13 strictly correlated electrons in a power-law dot

In the continuous plane, 13 electrons have a density ρ ∝ (1 + r²/4)⁻⁴. Pairs at distance d repel with w = 1/d. V is the least mean repulsion of any plan, a joint distribution of the 13 positions with density ρ.

Bounds on V are rounded outwards (lower ones down, upper ones up), and percentages come from the printed numbers unless stated otherwise.

A first bound uses only ∫r²ρ = 13·2 = 26. As Σ_{i<j} d² = 13Σ|r_i|² − |Σr_i|², the mean d² of the 78 pairs is at most (1/6)·26 ≈ 4.33, and since w is falling and convex in d², V is at least 78 times w at that d²: V ≥ 37.4.

Upper bounds. The mean number N(r) within r is 1, 2, … at r = 0.329, 0.479, 0.605, 0.722, 0.838, 0.957, 1.08, 1.22, 1.39, 1.59, 1.86, 2.32. Cut ρ into 2600 thin annuli of equal weight, deal them into 200 equally likely configurations, optimize each one's angles and rotate it at random. Placing electrons at N(r) = t, 1 + t, 2 + t, … for 0 < t < 1 gives V ≤ 56.271, the zigzag t, 2 − t, 2 + t, 4 − t, 4 + t, … gives 56.141, and annealing the deal gives 56.083 (11 s).

Lower bounds. Suppose w ≥ g = u(r) + u(r′) + Σ_{l≤L} K_l(r, r′) cos lθ at all radii and mutual angles θ, where each kernel K_l is positive semidefinite. Summed over all pairs and self-pairs, its term is a sum of squared multipole moments, which average at least those of ρ (zero for l > 0). So V ≥ 12∫ρu + ½∬ρρK₀ − ½Σ∫ρK_l(r, r). A semidefinite program finds g in 20 radial splines, and interval arithmetic checks it everywhere, lowering it slightly where needed. Gaps to the best plan are relative to its repulsion:
L | unknowns | V ≥ | gap | time | g at r = r′ = 1
0 | 210 | 40.585 | 28% | 5 s | 0.500
1 | 420 | 50.987 | 9.1% | 11 s | 0.702 + 0.284 cos θ
2 | 630 | 54.395 | 3.0% | 12 s | 0.818 + 0.450 cos θ + 0.132 cos 2θ
3 | 840 | 55.585 | 0.89% | 14 s | 0.892 + 0.561 cos θ + 0.216 cos 2θ + 0.065 cos 3θ
4 | 1050 | 55.939 | 0.26% | 20 s | 0.937 + 0.631 cos θ + 0.269 cos 2θ + 0.105 cos 3θ + 0.030 cos 4θ
6 | 1470 | 56.016 | 0.12% | 32 s | 0.960 + 0.669 cos θ + 0.301 cos 2θ + 0.129 cos 3θ + 0.047 cos 4θ + 0.011 cos 5θ
8 | 1890 | 56.019 | 0.11% | 52 s | 0.960 + 0.668 cos θ + 0.300 cos 2θ + 0.128 cos 3θ + 0.046 cos 4θ + 0.011 cos 5θ
Terms of g under 0.0005 in size are left out.

So 56.019 ≤ V ≤ 56.083. What follows is uncertified. In the best plan, multipole fluctuations account for 5% of the unrounded gap (l = 0), 14% (l = 1), 7% (l = 2), 3% (l = 3) and 3% (l = 4). The rest is any other l, w − g on the plan's pairs, and discretization.

The bound's derivative approximates the Kantorovich potential v = δV/δρ; a trap −v would balance the repulsion. The last three columns are averages over the best plan, for an electron at r and for the count within r:
r | N(r) | ρ | v − v(3.5) | r² × outward force | distance to nearest neighbour | count's variance
0.14 | 0.19 | 3.0 | 10.3 | 0.03 | 0.63 | 0.2
0.25 | 0.59 | 2.9 | 10.1 | 0.17 | 0.60 | 0.2
0.47 | 1.94 | 2.5 | 9.30 | 0.99 | 0.63 | 0.5
0.63 | 3.21 | 2.1 | 8.51 | 2.10 | 0.63 | 0.4
0.78 | 4.50 | 1.8 | 7.69 | 3.42 | 0.68 | 0.7
0.94 | 5.86 | 1.4 | 6.81 | 4.89 | 0.71 | 0.7
1.1 | 7.12 | 1.1 | 5.95 | 6.32 | 0.76 | 0.3
1.3 | 8.48 | 0.76 | 4.97 | 7.79 | 0.87 | 0.9
1.5 | 9.59 | 0.52 | 4.11 | 8.95 | 0.99 | 0.6
1.9 | 11.11 | 0.24 | 2.74 | 10.39 | 1.2 | 0.7
2.7 | 12.42 | 0.049 | 1.00 | 11.61 | 1.8 | 0.2
3.5 | 12.81 | 0.011 | 0 | 11.97 | 2.5 | 0.2

How closely the rounded series for g follow w at r = r′ = 1:
θ | w | L = 1 | L = 2 | L = 4 | L = 8
15° | 3.831 | 0.976 | 1.367 | 1.869 | 1.981
30° | 1.932 | 0.948 | 1.274 | 1.603 | 1.656
45° | 1.307 | 0.903 | 1.136 | 1.279 | 1.288
60° | 1.000 | 0.844 | 0.977 | 0.998 | 0.999
75° | 0.821 | 0.776 | 0.820 | 0.808 | 0.816
90° | 0.707 | 0.702 | 0.686 | 0.698 | 0.706
105° | 0.630 | 0.628 | 0.587 | 0.630 | 0.630
120° | 0.577 | 0.560 | 0.527 | 0.577 | 0.576
150° | 0.518 | 0.456 | 0.494 | 0.510 | 0.518
180° | 0.500 | 0.418 | 0.500 | 0.500 | 0.499

Each program's dual is a relaxed pair distribution. In any plan 13 + 2⟨Σ_{i<j} cos lθ⟩ is a mean square, but these distributions need to keep it nonnegative only for l ≤ L:
l | L = 1 | L = 2 | L = 4 | L = 8 | plan
1 | 0.1 | 0.3 | 0.2 | 0.1 | 0.3
2 | −134 | 0.4 | 1.7 | 2.0 | 1.7
3 | 45 | −117 | 0.3 | 0.2 | 0.8
4 | 144 | 61 | 9 | 10 | 8
5 | −37 | 14 | −50 | 3 | 4
6 | −92 | 103 | 72 | 6 | 6